Building Bazley's bound for ¹A₁, ³A₁ and ³E in two electrons on charges 1, 3/2, 1, 1 and 1 (centred tetrahedron, R = 2 bohr)

Two electrons move in the continuum around fixed point charges: X(2), X(3), X(4) and X(5) form a regular tetrahedron, at a distance R from X(1) at its centre, where R = 2. In atomic units Ĥ = h₁ + h₂ + 1/r₁₂, with h = −∇²/2 − 1/r_X(1) − (3/2)/r_X(2) − 1/r_X(3) − 1/r_X(4) − 1/r_X(5). Energies omit the Coulomb energy among the centres, 3·1/2 + (3/2)/2 + 3·1/3.266 + 3·(3/2)/3.266 ≈ 4.546. The point group is C3v, with X(1) at (0, 0, 0.18), X(2) at (0, 0, −1.82) and X(3) at (1.89, 0, 0.85) and the others placed by symmetry. In each of the sectors ¹A₁ (totally symmetric), ³A₁ and ³E (transforming like x), the levels are E₀ ≤ E₁ ≤ …, with each multiplet counted once. Which configurations carry the lower bound on E₀?

Bounds are rounded outwards (lower ones down, upper ones up). Gaps and percentages come from the printed numbers.

The states of h below −0.75 are counted by the eigenvalues above 1 of its Birman–Schwinger kernel. Expanding that in 1425 Sturmians, with a bound on the rest, shows that eigenvalue number 27 is at most 0.971, so there are only 26: 9×a₁ + 8×e + a₂. Gaussian orbitals |i⟩ approximate those, and a₁ + e more allow for correlation. Bounds on their residuals prove h ≥ Σ eᵢ|i⟩⟨i| − 0.75(1 − P), where P projects on all 29. These are the main ones used below, with their radius about the centre of charge, their mean inverse distance from each kind of centre (which shows where they sit) and their e:

orbital | √⟨r²⟩ | ⟨1/r_X(1)⟩ | ⟨1/r_X(2)⟩ | ⟨1/r_X(3)⟩ | e
1a₁ | 1.52 | 0.97 | 0.85 | 0.44 | −2.7915
2a₁ | 1.93 | 0.70 | 1.12 | 0.42 | −2.3644
1e | 2.17 | 0.56 | 0.36 | 0.59 | −2.0014
3a₁ | 2.42 | 0.77 | 0.44 | 0.50 | −1.6878
4a₁ | 2.6 | 0.50 | 0.45 | 0.41 | −1.4469
2e | 2.6 | 0.45 | 0.47 | 0.41 | −1.4369
5a₁ | 3.6 | 0.36 | 0.50 | 0.27 | −1.1555
4e | 3.9 | 0.37 | 0.28 | 0.31 | −1.0640

Without repulsion a configuration has its bare energy, the sum of its e. A state with an electron outside P is only known to lie above −2.7915 − 0.75 = −3.5415, a ceiling on every bound from these orbitals. Bazley's projection restores part of the repulsion: by Cauchy–Schwarz, 1/r₁₂ is at least the operator that is (Q r₁₂ Q)⁻¹ on a set Q of configurations and 0 elsewhere, so that replacement lowers every level. A bound is set either by an eigenvalue of the matrix inside Q or by something left outside. Q starts from the lowest configuration. Each later step adds the lowest one outside if that holds the bound down, and otherwise the one that gains most at that step. The first few give a certificate: with their bare energies D on a diagonal and a rounded matrix M ≥ Q r₁₂ Q, completing squares in D + M⁻¹ − x leaves as many negative ones as there are eigenvalues below x. That is done with the exact M⁻¹ and shown rounded, without terms under 0.0005, and rounding M and x can leave it a little below the table's row for the same configurations. The conclusions use each table's last row, and not these short certificates.

¹A₁ has 10·11/2 (a₁⊗a₁) + 9·10/2 (e⊗e) + 1·2/2 (a₂⊗a₂) = 101 configurations. From above, 256 correlated Gaussians give −4.9731, which leaves 0.6099 to recover from bare (1a₁)².

added to Q | its bare energy | bound set by | E₀ ≥ | recovered
(1a₁)² | −2.7915 − 2.7915 = −5.5830 | 1a₁ 2a₁ | −5.1559 | 70.0%
1a₁ 2a₁ | −2.7915 − 2.3644 = −5.1559 | Q's matrix | −5.0472 | 87.9%
1a₁ 3a₁ | −2.7915 − 1.6878 = −4.4793 | Q's matrix | −5.0291 | 90.8%
(2a₁)² | −2.3644 − 2.3644 = −4.7288 | Q's matrix | −5.0192 | 92.4%
(1e)² | −2.0014 − 2.0014 = −4.0028 | Q's matrix | −5.0148 | 93.2%
(3a₁)² | −1.6878 − 1.6878 = −3.3756 | Q's matrix | −5.0127 | 93.5%
1a₁ 5a₁ | −2.7915 − 1.1555 = −3.9470 | Q's matrix | −5.0109 | 93.8%
all 101 |  | Q's matrix | −4.9982 | 95.9%

For the first three, with x = −5.03:

rows of M | rows of M⁻¹, to four decimals | diagonal of D + M⁻¹ − x
1.867  −0.065  −0.518 | 0.5667  0.0012  0.1120 | 0.0137
−0.065  1.647  0.311 | 0.0012  0.6211  −0.0736 | 0.4952
−0.518  0.311  2.617 | 0.1120  −0.0736  0.4130 | 0.9637

The quadratic form is about 0.964(v₃ + 0.116v₁ − 0.076v₂)² + 0.490(v₂ + 0.020v₁)² + 0.0005v₁². Outside Q nothing is below (2a₁)² at −4.7288, so E₀ ≥ −5.03, against the table's −5.0291.

³A₁ has 10·9/2 (a₁⊗a₁) + 9·8/2 (e⊗e) = 81 configurations. From above, 128 correlated Gaussians give −4.7357, which leaves 0.4202 to recover from bare 1a₁ 2a₁.

added to Q | its bare energy | bound set by | E₀ ≥ | recovered
1a₁ 2a₁ | −2.7915 − 2.3644 = −5.1559 | Q's matrix | −4.7701 | 91.8%
2a₁ 3a₁ | −2.3644 − 1.6878 = −4.0522 | Q's matrix | −4.7596 | 94.3%
1a₁ 5a₁ | −2.7915 − 1.1555 = −3.9470 | Q's matrix | −4.7575 | 94.8%
2a₁ 4a₁ | −2.3644 − 1.4469 = −3.8113 | Q's matrix | −4.7560 | 95.2%
2a₁ 5a₁ | −2.3644 − 1.1555 = −3.5199 | Q's matrix | −4.7549 | 95.4%
1a₁ 3a₁ | −2.7915 − 1.6878 = −4.4793 | Q's matrix | −4.7537 | 95.7%
1e 2e | −2.0014 − 1.4369 = −3.4383 | Q's matrix | −4.7528 | 95.9%
all 81 |  | Q's matrix | −4.7470 | 97.3%

For the first three, with x = −4.76:

rows of M | rows of M⁻¹, to four decimals | diagonal of D + M⁻¹ − x
2.60  −0.56  −0.27 | 0.4024  0.0696  0.0273 | 0.0065
−0.56  3.16  0.20 | 0.0696  0.3296  −0.0136 | 1.0374
−0.27  0.20  3.47 | 0.0273  −0.0136  0.2911 | 1.1041

The quadratic form is about 1.104(v₃ + 0.025v₁ − 0.012v₂)² + 1.037(v₂ + 0.067v₁)² + 0.0012v₁². Outside Q nothing is below 1a₁ 3a₁ at −4.4793, so E₀ ≥ −4.76, against the table's −4.7575.

³E has 10·9 (a₁⊗e) + 9·8/2 (e⊗e) + 9·1 (e⊗a₂) = 135 configurations. From above, 128 correlated Gaussians give −4.3952, which leaves 0.3977 to recover from bare 1a₁ 1e.

added to Q | its bare energy | bound set by | E₀ ≥ | recovered
1a₁ 1e | −2.7915 − 2.0014 = −4.7929 | Q's matrix | −4.4277 | 91.8%
1e 3a₁ | −2.0014 − 1.6878 = −3.6892 | Q's matrix | −4.4210 | 93.5%
1a₁ 4e | −2.7915 − 1.0640 = −3.8555 | Q's matrix | −4.4166 | 94.6%
2a₁ 2e | −2.3644 − 1.4369 = −3.8013 | Q's matrix | −4.4149 | 95.0%
1e 2e | −2.0014 − 1.4369 = −3.4383 | Q's matrix | −4.4135 | 95.4%
3a₁ 4e | −1.6878 − 1.0640 = −2.7518 | Q's matrix | −4.4127 | 95.6%
1e 4a₁ | −2.0014 − 1.4469 = −3.4483 | Q's matrix | −4.4120 | 95.8%
all 135 |  | Q's matrix | −4.4060 | 97.3%

For the first three, with x = −4.419:

rows of M | rows of M⁻¹, to four decimals | diagonal of D + M⁻¹ − x
2.75  −0.47  −0.43 | 0.3792  0.0546  0.0398 | 0.0053
−0.47  3.19  0.10 | 0.0546  0.3216  −0.0022 | 1.0514
−0.43  0.10  3.96 | 0.0398  −0.0022  0.2569 | 0.8204

The quadratic form is about 1.051(v₂ + 0.052v₁ − 0.002v₃)² + 0.820(v₃ + 0.049v₁)² + 0.0005v₁². Outside Q nothing is below 2a₁ 1e at −4.3658, so E₀ ≥ −4.419, against the table's −4.4166.

Taking out of the full Q every configuration with an orbital of one symmetry lowers the bounds by:

orbitals | ¹A₁ | ³A₁ | ³E
a₁ | 0.5848 (to bare (1a₁)²) | 0.4089 (to bare 1a₁ 2a₁) | 0.3869 (to bare 1a₁ 1e)
e | 0.0120 | 0.0025 | 0.3869 (to bare 1a₁ 1e)
a₂ | under 0.0001 | unused | under 0.0001

The full bounds took 16 s. In the vector that attains each (uncertified), the slack comes from the projected repulsion and from replacing h by e. Those two parts reach from the unrounded bound up to that vector's own true energy, and so need not add up to the gap to the Gaussians' upper bound. That gap is also given relative to the ionization energy (the ion's ground energy, from a separate trial function, less this level's upper bound: −2.791 + 4.973 = 2.182 for ¹A₁, −2.791 + 4.735 = 1.944 for ³A₁, −2.791 + 4.395 = 1.604 for ³E).

sector | leading weights | true − projected repulsion | ⟨h₁ + h₂⟩ − bare | gap
¹A₁ | (1a₁)² 0.950, (2a₁)² 0.028, 1a₁ 3a₁ 0.016 | 0.5695 − 0.5349 = 0.0346 | 0.0016 | 0.0251 (1.2%)
³A₁ | 1a₁ 2a₁ 0.989, 2a₁ 3a₁ 0.0055, 1a₁ 3a₁ 0.0024 | 0.4089 − 0.3976 = 0.0113 | 0.0022 | 0.0113 (0.58%)
³E | 1a₁ 1e 0.984, 2a₁ 1e 0.0046, 1e 3a₁ 0.0032 | 0.3850 − 0.3742 = 0.0108 | 0.0025 | 0.0108 (0.67%)